Replacing the long-range repulsion in a C₁₂H₁₂ hydrocarbon with one square by a short-range lower bound

The molecule is C₁₂H₁₂, with the SMILES C=CC=C1C=C(C=C)C1=CC=C. Its 12 carbons, numbered in that order, have one π orbital each, and the 12 bonds are 1–2–…–8, 9–10–11–12, 4–9 and 6–9. The Hamiltonian is H = −t Σ hᵢⱼ + U Σ nᵢ↑nᵢ↓ + Σ Vᵢⱼ(nᵢ − 1)(nⱼ − 1), where hᵢⱼ = Σσ (c†ᵢσ cⱼσ + h.c.) hops along a bond. Here t = 2.4 eV and U = 11.13 eV. The geometry is idealized as flat, with bonds of 1.4 Å, regular rings, radial bonds from the rings and 120° angles in the chains; 1–2–3–4, 2–3–4–9, 9–6–7–8, 4–9–10–11 and 9–10–11–12 are trans. The last sum has each pair of atoms once. At r Å apart, Vᵢⱼ is the Mataga–Nishimoto form U/(1 + Ur/14.4) rounded to 0.01 eV, which at the shortest distances gives 5.35 eV at 1.40 Å, 4.40 eV at 1.98 Å and 3.87 eV at 2.425 Å.

E₀ is the lowest energy of this finite Pariser–Parr–Pople model with 12 π electrons. How much of the repulsion can a short-range model keep, while staying below it as an operator?

Bounds are rounded outwards (lower ones down, upper ones up), and the uniform repulsion W is rounded down. Errors come from the printed numbers.

Up to one-body terms the repulsion is ½Σᵢⱼ Vᵢⱼnᵢnⱼ, with Vᵢᵢ = U. Some of its rows are:
atom 1: 11.13, 5.35, 3.87, 2.88, 2.49, 2.09, 1.74, 1.62, 2.29, 2.04, 1.71, 1.54
atom 2: 5.35, 11.13, 5.35, 3.87, 3.28, 2.59, 2.09, 1.93, 2.83, 2.38, 1.95, 1.71
atom 3: 3.87, 5.35, 11.13, 5.35, 3.71, 3.08, 2.37, 2.09, 3.71, 3.08, 2.38, 2.04
atom 4: 2.88, 3.87, 5.35, 11.13, 5.35, 4.40, 3.08, 2.59, 5.35, 3.71, 2.83, 2.29
atom 5: 2.49, 3.28, 3.71, 5.35, 11.13, 5.35, 3.71, 3.28, 4.40, 3.08, 2.59, 2.09
atom 6: 2.09, 2.59, 3.08, 4.40, 5.35, 11.13, 5.35, 3.87, 5.35, 3.71, 3.28, 2.49

Put xᵢ = nᵢ − 1, so that Σxᵢ = 0; all eigenvalues below are on such neutral vectors. If V − W is positive semidefinite on them, dropping ½x·(V − W)x can only lower the energy. This is Onsager's argument, and it leaves the repulsion W and a one-body potential. The simpler model's ground state, tried in the full H, also gives an upper bound. A uniform on-site W can be as large as V's least eigenvalue, 4.482 eV, whose charge pattern is (0.02, −0.11, 0.23, −0.46, 0.33, −0.46, 0.21, −0.09, 0.51, −0.26, 0.10, −0.02). With W = 4.48 eV, the dropped term's mean in H's numerical ground state is spread over V's eigenvectors as follows.

eigenvalue v | ⟨x²⟩ along it | ½(v − 4.48)⟨x²⟩
4.482 | 0.5280 | 0.001
4.973 | 0.4778 | 0.118
5.066 | 0.4852 | 0.142
5.379 | 0.4298 | 0.193
5.819 | 0.4130 | 0.277
6.152 | 0.3952 | 0.330
7.207 | 0.2226 | 0.304
7.563 | 0.2072 | 0.319
10.931 | 0.1102 | 0.355
13.286 | 0.0600 | 0.264
15.654 | 0.0444 | 0.248

A small semidefinite program then chooses, for each of three ranges, a W that is positive semidefinite on neutral vectors and makes that mean nearly least, and V − W ⪰ 0 is checked exactly after rounding. The longest-ranged W is not shown. The table has each entry where some W isn't 0.

atom or pair | V | W on-site | W up to one bond
1 | 11.13 | 7.45 | 8.12
2 | 11.13 | 3.25 | 6.57
3 | 11.13 | 5.85 | 5.79
4 | 11.13 | 3.40 | 6.04
5 | 11.13 | 5.47 | 6.24
6 | 11.13 | 3.63 | 5.35
7 | 11.13 | 4.81 | 7.42
8 | 11.13 | 5.87 | 8.13
9 | 11.13 | 4.59 | 5.45
10 | 11.13 | 4.85 | 6.24
11 | 11.13 | 4.23 | 6.17
12 | 11.13 | 6.62 | 7.12
1–2 | 5.35 | 0 | 1.80
2–3 | 5.35 | 0 | 0.52
3–4 | 5.35 | 0 | 0.81
4–5 | 5.35 | 0 | 0.81
4–9 | 5.35 | 0 | 0.60
5–6 | 5.35 | 0 | 0.35
6–7 | 5.35 | 0 | 0.92
6–9 | 5.35 | 0 | 0.34
7–8 | 5.35 | 0 | 2.14
9–10 | 5.35 | 0 | 0.75
10–11 | 5.35 | 0 | 0.76
11–12 | 5.35 | 0 | 1.08

Each interacting model's energy is certified by Barta's inequality in Lieb's cone of spin-reflection-positive states, in about 14 s. The best determinant found, which breaks spin symmetry with |n↑ − n↓| up to 0.70, gives −18.667 eV, which is 2.534 eV above the last row's upper bound. Errors are measured from that bound, as shares of this correlation energy.

W | largest eigenvalue of V − W | dropped term's mean in H's state | Σ⟨nᵢ↑nᵢ↓⟩ in the simpler model | E₀ ≥ | E₀ ≤ | lower bound's error
none (Hartree) | 15.65 | 10.108 | 3.00 | −35.396 | −16.712 | 560%
uniform on-site | 11.17 | 2.551 | 2.03 | −24.142 | −20.713 | 116%
on-site | 10.69 | 1.874 | 1.92 | −23.352 | −20.854 | 85%
up to one bond | 7.34 | 0.806 | 1.80 | −22.077 | −21.120 | 35%
up to two bonds | 4.66 | 0.429 | 1.74 | −21.650 | −21.181 | 18%
all of V | 0.00 | 0.000 | 1.69 | −21.202 | −21.201 | –

Cutting V off in the fluctuations x, while keeping the one-body potential, isn't safe. Taking U alone or U and the bonds' Vᵢⱼ as W leaves least eigenvalues of −6.65 and −8.00 eV in V − W, and gives energies of about −14.568 and −21.539 eV, the first of which is above E₀.